Order of two Bloch levels at M in a tetragonal lattice with space group P4/mbm

A particle in the infinite continuum has H = −∇² + V, with

V = −0.2 C₁ − 0.3 C₂ − 0.3 C₃
C₁ = cos z
C₂ = cos x cos y
C₃ = sin 2x sin y cos z − sin x sin 2y cos z

The coordinates are the phases bᵢ·r of the cell's reciprocal basis, so ∇² = ∂x² + ∂y² + 1.5∂z², with energies in units of ħ²b₁²/2m. Reciprocal vectors G = (h, j, l) have integer entries, and |G|² = h² + j² + 1.5l².

At Bloch vector k = (1/2, 1/2, 0), sector A is even under (x, y, z) → (x, y, −z) and (−y, x, −z). Sector B is odd under (y + π, x + π, z), (x, y, −z) and (−y + π, −x + π, z). Bound their lowest levels, E_A and E_B, and Δ = E_B − E_A.

Bounds and percentage ranges are rounded outwards (lower limits down, upper ones up), and each term in a sum's upper bound is rounded up. Percentages and bounds on Δ come from the printed numbers.

Term by term V ≥ −(0.2×1 + 0.3×1 + 0.3×2) = −1.1, and subdividing the cell proves V ≥ v = −0.576.

Sector A has symmetrized waves of kinetic energy 0.5, 2, 2.5, …, of which eleven are needed.

function | kinetic energy t | mean square
f₁ = cos(x/2) cos(y/2) | 0.5 | 1/4
f₂ = cos(x/2) cos(y/2) cos z | 2 | 1/8
f₃ = cos(3x/2 + y/2) + cos(x/2 − 3y/2) | 2.5 | 1
f₄ = cos(3x/2 − y/2) + cos(x/2 + 3y/2) | 2.5 | 1
f₅ = cos(3x/2 + y/2) cos z + cos(x/2 − 3y/2) cos z | 4 | 1/2
f₆ = cos(3x/2 − y/2) cos z + cos(x/2 + 3y/2) cos z | 4 | 1/2
f₇ = cos(3x/2) cos(3y/2) | 4.5 | 1/4
f₈ = cos(5x/2 + y/2) cos z + cos(x/2 − 5y/2) cos z | 8 | 1/2
f₉ = cos(5x/2 − y/2) cos z + cos(x/2 + 5y/2) cos z | 8 | 1/2
f₁₀ = cos(5x/2 + 3y/2) cos z + cos(3x/2 − 5y/2) cos z | 10 | 1/2
f₁₁ = cos(5x/2 − 3y/2) cos z + cos(3x/2 + 5y/2) cos z | 10 | 1/2

C₁f₁ = f₂
C₂f₁ = (1/4) f₁ + (1/8) f₃ + (1/8) f₄ + (1/4) f₇
C₃f₁ = −(1/8) f₅ + (1/8) f₆ − (1/8) f₈ + (1/8) f₉ − (1/8) f₁₀ + (1/8) f₁₁
Vf₁ = −0.075 f₁ − 0.2 f₂ − 0.0375 f₃ − 0.0375 f₄ + 0.0375 f₅ − 0.0375 f₆ − 0.075 f₇ + 0.0375 f₈ − 0.0375 f₉ + 0.0375 f₁₀ − 0.0375 f₁₁

So f₁ has energy θ = 0.5 − 0.075 = 0.425, and squared couplings (after normalization) w₂ = 0.2²/2 = 0.02, w₃ = 0.0375²×4 = 0.005625, w₄ = 0.0375²×4 = 0.005625, w₅ = 0.0375²×2 = 0.0028125, w₆ = 0.0375²×2 = 0.0028125, w₇ = 0.075² = 0.005625, w₈ = 0.0375²×2 = 0.0028125, w₉ = 0.0375²×2 = 0.0028125, w₁₀ = 0.0375²×2 = 0.0028125 and w₁₁ = 0.0375²×2 = 0.0028125. Orthogonal to f₁, H ≥ t + v ≥ 2 − 0.576 = 1.424. By the Schur complement, any E below 1.424 with Σ w/(t + v − E) ≤ θ − E is a lower bound. At E = 0.393 the sum is 0.02/1.031 + 0.01125/1.531 + 0.005625/3.031 + 0.005625/3.531 + 0.005625/7.031 + 0.005625/9.031 ≤ 0.0194 + 0.0074 + 0.0019 + 0.0016 + 0.0009 + 0.0007 = 0.0319, and θ − E = 0.032, so E_A ≥ 0.393. Temple's inequality, with variance Σw = 0.05375 and the second level at least 1.424, gives 0.425 − 0.05375/0.999 ≥ 0.371. V averages −0.075 in f₂, so f₁ + u f₂ has energy (0.425 − 0.2 u + 0.9625 u²)/(1 + 0.5 u²), and u = 0.13 gives E_A ≤ 0.412.

Sector B starts at t = 2, 4, 4, …, of which seven are needed.

function | t | mean square
g₁ = cos(x/2 + y/2) sin z | 2 | 1/4
g₂ = cos(3x/2 − y/2) sin z + cos(x/2 − 3y/2) sin z | 4 | 1/2
g₃ = cos(3x/2 + 3y/2) sin z | 6 | 1/4
g₄ = cos(x/2 + y/2) sin 2z | 6.5 | 1/4
g₅ = cos(3x/2 + y/2) sin 2z − cos(x/2 + 3y/2) sin 2z | 8.5 | 1/2
g₆ = cos(5x/2 − y/2) sin 2z − cos(x/2 − 5y/2) sin 2z | 12.5 | 1/2
g₇ = cos(5x/2 + 3y/2) sin 2z − cos(3x/2 + 5y/2) sin 2z | 14.5 | 1/2

C₁g₁ = (1/2) g₄
C₂g₁ = (1/4) g₁ + (1/4) g₂ + (1/4) g₃
C₃g₁ = −(1/8) g₅ + (1/8) g₆ − (1/8) g₇
Vg₁ = −0.075 g₁ − 0.075 g₂ − 0.075 g₃ − 0.1 g₄ + 0.0375 g₅ − 0.0375 g₆ + 0.0375 g₇

Here θ = 2 − 0.075 = 1.925, and w₂ = 0.075²×2 = 0.01125, w₃ = 0.075² = 0.005625, w₄ = 0.1² = 0.01, w₅ = 0.0375²×2 = 0.0028125, w₆ = 0.0375²×2 = 0.0028125 and w₇ = 0.0375²×2 = 0.0028125. E must stay below 4 − 0.576 = 3.424. At E = 1.912 the sum is 0.01125/1.512 + 0.005625/3.512 + 0.01/4.012 + 0.0028125/6.012 + 0.0028125/10.012 + 0.0028125/12.012 ≤ 0.0075 + 0.0017 + 0.0025 + 0.0005 + 0.0003 + 0.0003 = 0.0128, and θ − E = 0.013, so E_B ≥ 1.912. Temple's inequality, with variance Σw = 0.0353125, gives 1.925 − 0.0353125/1.499 ≥ 1.901. V averages −0.075 in g₂, so g₁ + u g₂ has energy (1.925 − 0.3 u + 7.85 u²)/(1 + 2 u²), and u = 0.037 gives E_B ≤ 1.920.

So far 1.5 ≤ Δ ≤ 1.527, which already puts A lower. Now let P project on a sector's n functions of least kinetic energy, listed above or not. Ritz's upper bound ignores the rest. Schur's lower bound keeps the couplings to them, but lowers V to −0.576 among them. Aronszajn's lowers W = V + 0.576 ≥ 0 to WP(PWP)⁻¹PW, and also bounds the second level, which Temple's inequality needs.

sector | n | Ritz (upper) | Schur | Aronszajn | Temple | (upper − best lower)/splitting | time
A | 1 | 0.425 | 0.393 | 0.395 | 0.373 | 2.0% | 4 ms
A | 4 | 0.4063 | 0.4015 | 0.4016 | 0.3921 | 0.31% | 4 ms
A | 11 | 0.4035 | 0.4021 | 0.4021 | 0.3966 | 0.093% | 5 ms
A | 25 | 0.4022243 | 0.4022201 | 0.4022202 | 0.4021858 | 0.00027% | 7 ms
B | 1 | 1.925 | 1.912 | 1.912 | 1.901 | 0.86% | 4 ms
B | 3 | 1.9194 | 1.9144 | 1.9144 | 1.9077 | 0.33% | 4 ms
B | 7 | 1.91580 | 1.91491 | 1.91492 | 1.91201 | 0.058% | 4 ms
B | 18 | 1.91520 | 1.91497 | 1.91497 | 1.91386 | 0.015% | 6 ms
B | 40 | 1.91498202 | 1.91498191 | 1.91498191 | 1.91498083 | 7.3×10⁻⁶% | 9 ms

Hence 1.51275761 ≤ Δ ≤ 1.51276182, and A is lower. Among all the levels at this k (uncertified), E_A is shared by bands 1 and 2 and E_B is shared by bands 5 and 6.

First-order perturbation theory gives Δ = 1.5. Second order gives 0.425 − 0.02/1.5 − 0.01125/2 − 0.005625/3.5 − 0.005625/4 − 0.005625/7.5 − 0.005625/9.5 ≈ 0.401686 for A, which is provably too low, by 0.035% to 0.036% of |Δ|. For B it gives 1.925 − 0.01125/2 − 0.005625/4 − 0.01/4.5 − 0.0028125/6.5 − 0.0028125/10.5 − 0.0028125/12.5 ≈ 1.914821, which is provably too low, by about 0.011% of |Δ|.

Against E_A ≈ 0.4022204 (from a more precise calculation), at n = 11 the Ritz value, 0.4034313, is 0.0012109 too high and the Schur bound, 0.4021317, is 0.0000887 too low. The omitted part of the state has mean kinetic energy 8.8 and mean potential −0.01 (uncertified), where the bound assumes −0.576. Giving every omitted function the least of their kinetic energies, 8, makes the Schur bound 0.4019569, which multiplies its error by 3.0. Using the floor −1.1 instead makes the Schur bound 0.4020384, which multiplies its error by 2.1.